A waveguide of width 2 with three bulges

x | 0 | 4 | 5 | 7 | 9 | 11 | 14 | 16 | 20 | 22
ceiling | 2 | 3 | 1 | 2 | 4 | 3 | 1 | 3 | 2 | 2
floor | 0 | −1 | 0 | −1 | 0 | 1 | 0 | 0 | 1 | 0

Two hard walls run straight between these heights, and level beyond them. Bound the eigenvalues λₙ of −∇² below the continuum.

Bounds are rounded outwards (lower ones down, upper ones up), and all levels with the potential V are rounded down. Gaps and percentages come from the printed numbers.

The continuum's edge is π²/4 = 2.467401. A cross-section of width w costs at least V = π²/w², so the lowest level of −f″ + Vf is a lower bound. Trial states f(x) times the local transverse ground state instead see W = V + (π²(a² + ab + b²)/3 + (a − b)²/4)/w², where a and b are the floor's and ceiling's slopes. So every level of −f″ + Wf is an upper bound (Born–Huang).

x | w | a, b | Ww²
0 to 4 | 2 to 4 | −1/4, 1/4 | 49π²/48 + 1/16 = 10.14
4 to 5 | 4 to 1 | 1, −2 | 2π² + 9/4 = 21.99
5 to 7 | 1 to 3 | −1/2, 1/2 | 13π²/12 + 1/4 = 10.94
7 to 9 | 3 to 4 | 1/2, 1 | 19π²/12 + 1/16 = 15.69
9 to 11 | 4 to 2 | 1/2, −1/2 | 13π²/12 + 1/4 = 10.94
11 to 14 | 2 to 1 | −1/3, −2/3 | 34π²/27 + 1/36 = 12.46
14 to 16 | 1 to 3 | 0, 1 | 4π²/3 + 1/4 = 13.41
16 to 20 | 3 to 1 | 1/4, −1/4 | 49π²/48 + 1/16 = 10.14
20 to 22 | 1 to 2 | −1/2, 0 | 13π²/12 + 1/16 = 10.75

At the energy edge − κ², the solution that decays on the left starts with f′/f = κ. By Sturm, a level lies lower exactly if f has a node or ends with f′/f < −κ. In unit steps, integrate with each step's least V at κ = 1.3, and with its largest W at κ = 0.81. The integration carries unrounded values.

to x | w there | least V | f′/f | largest W | f′/f
1 | 5/2 | 1.579 | 0.952 | 2.534 | 0.843
2 | 3 | 1.097 | 0.667 | 1.622 | 0.337
3 | 7/2 | 0.806 | 0.418 | 1.126 | −0.390
4 | 4 | 0.617 | 0.172 | 0.828 | −4.8
5 | 1 | 0.617 | 0.002 | 21.989 | node
6 | 2 | 2.467 | 1.121 | 10.942 | –
7 | 3 | 1.097 | 0.700 | 2.736 | –
8 | 7/2 | 0.806 | 0.430 | 1.743 | –
9 | 4 | 0.617 | 0.179 | 1.281 | –
10 | 3 | 0.617 | 0.008 | 1.216 | –
11 | 2 | 1.097 | 0.295 | 2.736 | –
12 | 5/3 | 2.467 | 1.184 | 4.484 | –
13 | 4/3 | 3.553 | 1.646 | 7.007 | –
14 | 1 | 5.552 | 2.177 | 12.456 | –
15 | 2 | 2.467 | 1.350 | 13.409 | –
16 | 3 | 1.097 | 0.737 | 3.352 | –
17 | 5/2 | 1.097 | 0.615 | 1.622 | –
18 | 2 | 1.579 | 0.842 | 2.534 | –
19 | 3/2 | 2.467 | 1.259 | 4.506 | –
20 | 1 | 4.386 | 1.883 | 10.138 | –
21 | 3/2 | 4.386 | 1.899 | 10.755 | –
22 | 2 | 2.467 | 1.337 | 4.780 | –

The first ends above −1.3 with no node, so no level is below 0.7774. The second has a node, so λ₁ ≤ 1.812. These and finer steps give these levels, where with V only the first is a bound:

step | levels with V | with W
1 | 0.9634, 1.049, 1.651, 1.718, 1.946 | 1.806, 1.822
1/4 | 1.093, 1.230, 1.886, 2.033, 2.202 | 1.490, 1.524, 2.295
1/32 | 1.135, 1.292, 1.975, 2.129, 2.290 | 1.424, 1.460, 2.185, 2.4353

Cutting off a lead 1.5 widths down with a Robin wall of coefficient κ leaves a tail that costs at least its threshold minus κ². So λₙ is at least the smaller of that and the cut region's n-th level, which finite elements bound by Lehmann–Goerisch. The same functions, with tails that decay at the rate κ, give upper bounds. Binding is the edge minus the upper bound.

n | κ | lower | upper | binding/edge | gap/binding
1 | 1.043 | 1.37766 | 1.37767 | 44.2% | 0.00092%
2 | 1.037 | 1.39082 | 1.39083 | 43.6% | 0.00093%
3 | 0.578 | 2.13315 | 2.13317 | 13.5% | 0.0060%
4 | 0.501 | 2.21628 | 2.21630 | 10.2% | 0.0080%
5 | 0.2582 | 2.40070 | 2.40072 | 2.70% | 0.030%

Neumann cuts at x = 0 and 22 leave level 6 at or above 3.350, so exactly five levels lie below the edge. Of the binding energies of the first five, in steps of 1/32, V gives 122%, 109%, 147%, 135% and 266%, and W gives 96%, 94%, 84%, 13% and nothing.